The 0–0 Franck–Condon factor for ¹²C³⁵Cl → ¹²C³⁵Cl⁺

In the photoionization of ¹²C³⁵Cl, each electronic state has a vibrational Hamiltonian H = −B d²/dρ² + V on ρ = r/rₑ > 0, where r is the bond length and z = 1 − 1/ρ. In cm⁻¹, for the reduced mass 8.9341 u, without rotation or electron spin:

¹²C³⁵Cl (²Π): rₑ = 1.656 Å, B = 0.6881, V = 277800z² − 289000z³ − 3000z⁴ − 107000z⁵ + 2600000z⁶, fitted to CCSD(T)/def2-TZVPP energies from 1.43 to 2.06 Å.
¹²C³⁵Cl⁺ (¹Σ⁺): rₑ = 1.545 Å, B = 0.7905, V = 439700z² − 428000z³ − 351000z⁴ − 93000z⁵ + 8100000z⁶, fitted to CCSD(T)/def2-TZVPP energies from 1.34 to 1.87 Å.

Outside those ranges each V is only made to keep a single well. These rounded numbers define the problem. Use energy bounds to enclose q, the squared overlap in r of the two exact ground states. All claims are about this model, not about experiment.

Bounds, including any figure marked "at least", are rounded outwards (lower ones down, upper ones up), with Eckart's ε − L and α rounded up, and β − L down. Percentages, ratios and ⟨V⟩ (as ε less the kinetic energy) come from the printed numbers, but ε − L for several functions does not.

If a trial state has energy ε, and L ≤ E₀ and ε < β ≤ E₁, then Eckart's inequality limits its angle α from the ground state: sin²α ≤ (ε − L)/(β − L), in radians. A better L is Temple's, ε − σ²/(β − ε), where σ² is the energy variance. Kratzer's potential D(z − η)² supplies a first L, and β, through its levels D(1 − η)²(1 − g/n²), with g = D/B and n = v + ½ + √(g + ¼).

For ¹²C³⁵Cl, V ≥ 209070(z − 0.0003)² − 0.08 (g = 303840) gives L = 378.6, and V ≥ 209000(z − 0.0007)² − 1 gives β = 1130.6. The state ρ^634.8 exp(−633ρ) has kinetic energy 0.6881·633²/1268.6 = 217.337 and ⟨V⟩ ≈ 218.768, so ε ≤ 436.105. Then sin²α ≤ 57.6/752.0, and α ≤ 0.281. Its energy variance is 249.6, so Temple's bound is L = 435.744, which gives sin²α ≤ 0.361/694.8 and α ≤ 0.0228. On a grid, uncertified, α = 0.0060.

For ¹²C³⁵Cl⁺, V ≥ 339700z² (g = 429730) gives L = 517.8, and V ≥ 340000(z − 0.0008)² − 1 gives β = 1546. The state ρ^744.73 exp(−743ρ) has kinetic energy 0.7905·743²/1488.46 = 293.185 and ⟨V⟩ ≈ 294.737, so ε ≤ 587.922. Then sin²α ≤ 70.2/1028, and α ≤ 0.265. Its energy variance is 333.3, so Temple's bound is L = 587.573, which gives sin²α ≤ 0.349/958.4 and α ≤ 0.0191. On a grid, uncertified, α = 0.0052.

In r the trial states decay as exp(−382.24638r) and exp(−480.90615r), and peak at 1.6607 and 1.5486 Å. With I(n, k) = Γ(n)/kⁿ their overlap is

I(1380.53, 863.15253)/√(I(1270.6, 764.49276)·I(1490.46, 961.8123)) ≈ 0.43156 ≈ cos 1.12457.

Angles between states obey the triangle inequality, so with Temple's bounds the exact states are 1.12457 ± 0.0419 apart, and 0.154 ≤ q ≤ 0.220. The table's later rows mix in neighbouring powers of ρ, equally on both sides, and θ is the angle between the two trial states.

functions | L from | ε − L of ¹²C³⁵Cl | α of ¹²C³⁵Cl | ε − L of ¹²C³⁵Cl⁺ | α of ¹²C³⁵Cl⁺ | θ | q | width/0.186819 | time
1 | Kratzer | 57.6 | 0.281 | 70.2 | 0.265 | 1.1246 | [0.00, 0.71] | 380% | –
1 | Temple | 0.361 | 0.0228 | 0.349 | 0.0191 | 1.12457 | [0.154, 0.220] | 35% | 7 ms
3 | Temple | 0.356 | 0.0227 | 0.348 | 0.0191 | 1.12447 | [0.154, 0.220] | 35% | 8 ms
5 | Temple | 0.000222 | 0.000566 | 0.000131 | 0.000370 | 1.1238688 | [0.1860, 0.1876] | 0.86% | 10 ms
7 | Temple | 1.92×10⁻⁶ | 5.26×10⁻⁵ | 4.59×10⁻⁶ | 6.93×10⁻⁵ | 1.1238568 | [0.18670, 0.18690] | 0.11% | 20 ms
9 | Temple | 1.09×10⁻⁷ | 1.26×10⁻⁵ | 3.40×10⁻⁸ | 5.96×10⁻⁶ | 1.12385579 | [0.186789, 0.186819] | 0.016% | 30 ms

Three functions gain almost nothing over one. From 1 to 9 functions the sum of Temple's two gaps shrinks 5000000-fold, but that of the angles, which go as their square roots, only 2300-fold. In the last row ¹²C³⁵Cl contributes 68% of the total. Harmonic states exp(−a(r − rₑ)²/2), with a₁ = 231.697 and a₂ = 312.443 Å⁻² and centres 0.111 Å apart, would give q = [2√(a₁a₂)/(a₁ + a₂)]·exp(−0.111²a₁a₂/(a₁ + a₂)) ≈ 0.19199, too high by at least 0.0051. In the Franck–Condon approximation, at least 81.3% of the transitions leave ¹²C³⁵Cl⁺ vibrationally excited. The nine functions put the zero-point energies in [436.01044, 436.01045] and [587.82743, 587.82744], so it changes by an amount in [151.8169, 151.8170] cm⁻¹.

Gaps and ratios use the printed bounds unless stated. Intermediate decimals and uncertified values are each rounded from full precision.